Entropy of multiple bonds with restricted valence on the square lattice

Each edge of the infinite square lattice has a bond order from 0 to 2, and the four orders at a vertex must sum to 0, 1, 2, 3, 4 or 5. All such assignments have weight 1. Bound κ = lim Z^(1/N), where Z sums these weights on a rectangle of N vertices, with the outgoing edges free. The entropy per vertex is ln κ.

Bounds are rounded outwards (lower ones down, upper ones up). Gaps and percentages come from the printed numbers.

Let λₙ and μₙ be the growth factors of Z per row on an open strip and on a cylinder, with rows of n vertices. Building Z column by column instead uses a matrix S that is symmetric, because the weights are mirror symmetric. Rayleigh's principle for S, with half of a strip as trial vector, gives κ^(n−m) ≥ λₙ/λₘ for even m < n, and tr Sⁿ gives κⁿ ≤ μₙ for even n (Calkin–Wilf).

Each growth factor is the top eigenvalue of a transfer matrix T, in which a row stands for the n edges that lead to the next. Rows equivalent under spatial symmetry form one class. Entry (i, j) sums the weights of all rows of class j that can follow one of class i. Rows that are forbidden, or that nothing can follow, are left out.

With no vertices a row is one free edge, so λ₀ = 3.
Strip of 1, on 0, 1, 2: T = [9 9 8; 9 8 6; 8 6 3] has the characteristic factor x³ − 20x² − 58x − 1, so λ₁ ≈ 22.572.
Strip of 2, on 00, 01, 02, 11, 12, 22: T = [27 54 48 27 48 22; 27 51 42 24 40 17; 24 42 31 18 26 9; 27 48 36 22 34 14; 24 40 26 17 23 8; 22 34 18 14 16 5] maps (39, 35, 27, 32, 25, 20) to (6743, 6080, 4649, 5539, 4317, 3482), so 4649/27 ≤ λ₂ ≤ 3482/20. Numerically, λ₂ ≈ 173.07.
Cylinder of 2, joined both ways round, on 00, 01, 02, 11, 12, 22: T = [9 18 16 9 16 8; 9 17 14 8 14 6; 8 14 11 6 9 3; 9 16 12 8 12 6; 8 14 9 6 9 3; 8 12 6 6 6 3] maps (33, 30, 23, 28, 22, 19) to (1961, 1775, 1360, 1655, 1314, 1119), so 1119/19 ≤ μ₂ ≤ 1314/22. Numerically, μ₂ ≈ 59.273.
Strip of 3, on 000, 001, 002, 010, 011, 012, 020, 021, 022, 101, 102, 111, 112, 121, 122, 202, 212, 222: T = [81 162 144 81 162 144 72 144 132 81 144 81 144 72 132 64 64 60; 81 153 126 81 153 126 72 138 117 72 118 72 118 66 111 48 48 46; 72 126 91 72 126 91 66 117 87 54 75 54 75 51 73 24 24 24; 81 162 144 72 144 132 54 108 102 81 144 72 132 54 102 64 60 48; 81 153 126 72 138 117 54 105 93 72 118 66 111 51 90 48 46 39; 72 126 91 66 117 87 51 93 72 54 75 51 73 42 63 24 24 22; 72 144 132 54 108 102 27 54 54 72 132 54 102 27 54 60 48 27; 72 138 117 54 105 93 27 54 51 66 111 51 90 27 51 46 39 24; 66 117 87 51 93 72 27 51 42 51 73 42 63 24 39 24 22 15; 81 144 108 81 144 108 72 132 102 64 96 64 96 60 92 36 36 35; 72 118 75 72 118 75 66 111 73 48 60 48 60 46 59 18 18 18; 81 144 108 72 132 102 54 102 84 64 96 60 92 48 78 36 35 31; 72 118 75 66 111 73 51 90 63 48 60 46 59 39 53 18 18 17; 72 132 102 54 102 84 27 54 48 60 92 48 78 27 48 35 31 21; 66 111 73 51 90 63 27 51 39 46 59 39 53 24 36 18 17 13; 64 96 48 64 96 48 60 92 48 36 36 36 36 35 36 9 9 9; 64 96 48 60 92 48 48 78 44 36 36 35 36 31 34 9 9 9; 60 92 48 48 78 44 27 48 30 35 36 31 34 21 26 9 9 8] maps (44, 40, 30, 40, 36, 28, 31, 28, 23, 36, 27, 33, 26, 26, 21, 21, 20, 17) to (58277, 52546, 40177, 52686, 47990, 37390, 40488, 37587, 30302, 47353, 36170, 43651, 33922, 34823, 27973, 27576, 26237, 22327), so 33922/26 ≤ λ₃ ≤ 37587/28. Numerically, λ₃ ≈ 1324.9.
Cylinder of 3, on 000, 001, 002, 011, 012, 022, 111, 112, 122, 222: T = [27 81 72 81 144 66 27 72 66 20; 27 78 66 75 128 56 24 62 54 16; 24 66 53 60 96 38 18 43 34 9; 27 75 60 70 114 48 22 54 46 13; 24 64 48 57 86 33 17 39 30 8; 22 56 38 48 66 23 14 29 21 5; 27 72 54 66 102 42 20 48 39 11; 24 62 43 54 78 29 16 35 27 7; 22 54 34 46 60 21 13 27 19 5; 20 48 27 39 48 15 11 21 15 4] maps (46, 42, 32, 38, 30, 24, 35, 28, 23, 19) to (20789, 18786, 14431, 17131, 13395, 10816, 15720, 12466, 10163, 8476), so 10163/23 ≤ μ₃ ≤ 20789/46. Numerically, μ₃ ≈ 448.26.

Each eigenvalue lies between a Rayleigh quotient and the largest ratio (Tv)ᵢ/vᵢ of a positive vector (Collatz–Wielandt), and what follows uses those enclosures unrounded, or the exact values. The table takes the best m, and gives the least gap so far in ln κ over the entropy, Δ ≈ 2.04 per vertex.
n | m | κ ≥ | κ ≤ | gap/Δ | time
1 | 0 | 7.5238 | – | – | <0.01 s
2 | 0 | 7.5953 | 7.6990 | 0.66% | <0.01 s
3 | 2 | 7.6553 | – | 0.28% | <0.01 s
4 | 2 | 7.65584 | 7.65654 | 0.0045% | <0.01 s
5 | 4 | 7.65627 | – | 0.0017% | <0.01 s
6 | 4 | 7.6562798 | 7.6562853 | 3.5×10⁻⁵% | 0.02 s
7 | 6 | 7.6562829 | – | 1.5×10⁻⁵% | 0.02 s
8 | 6 | 7.656283012 | 7.656283058 | 2.9×10⁻⁷% | 0.2 s

Parity matters here: λ₂/λ₁ = 7.668 exceeds κ and μ₃^(1/3) = 7.6532 is below κ. In ln κ, the row n = 4 lies 0.0028% of Δ below the best lower bound and 0.0016% above the best upper one, whereas the naive λ₄^(1/4) = 10.04 lies 13% above the upper.

Altogether 2.0355266195 ≤ ln κ ≤ 2.0355266256. Averaging each vertex weight independently, like Pauling, gives κ ≈ 9 × 66/81 = 7.3333, whose logarithm lies 2.1% of Δ below the lower bound.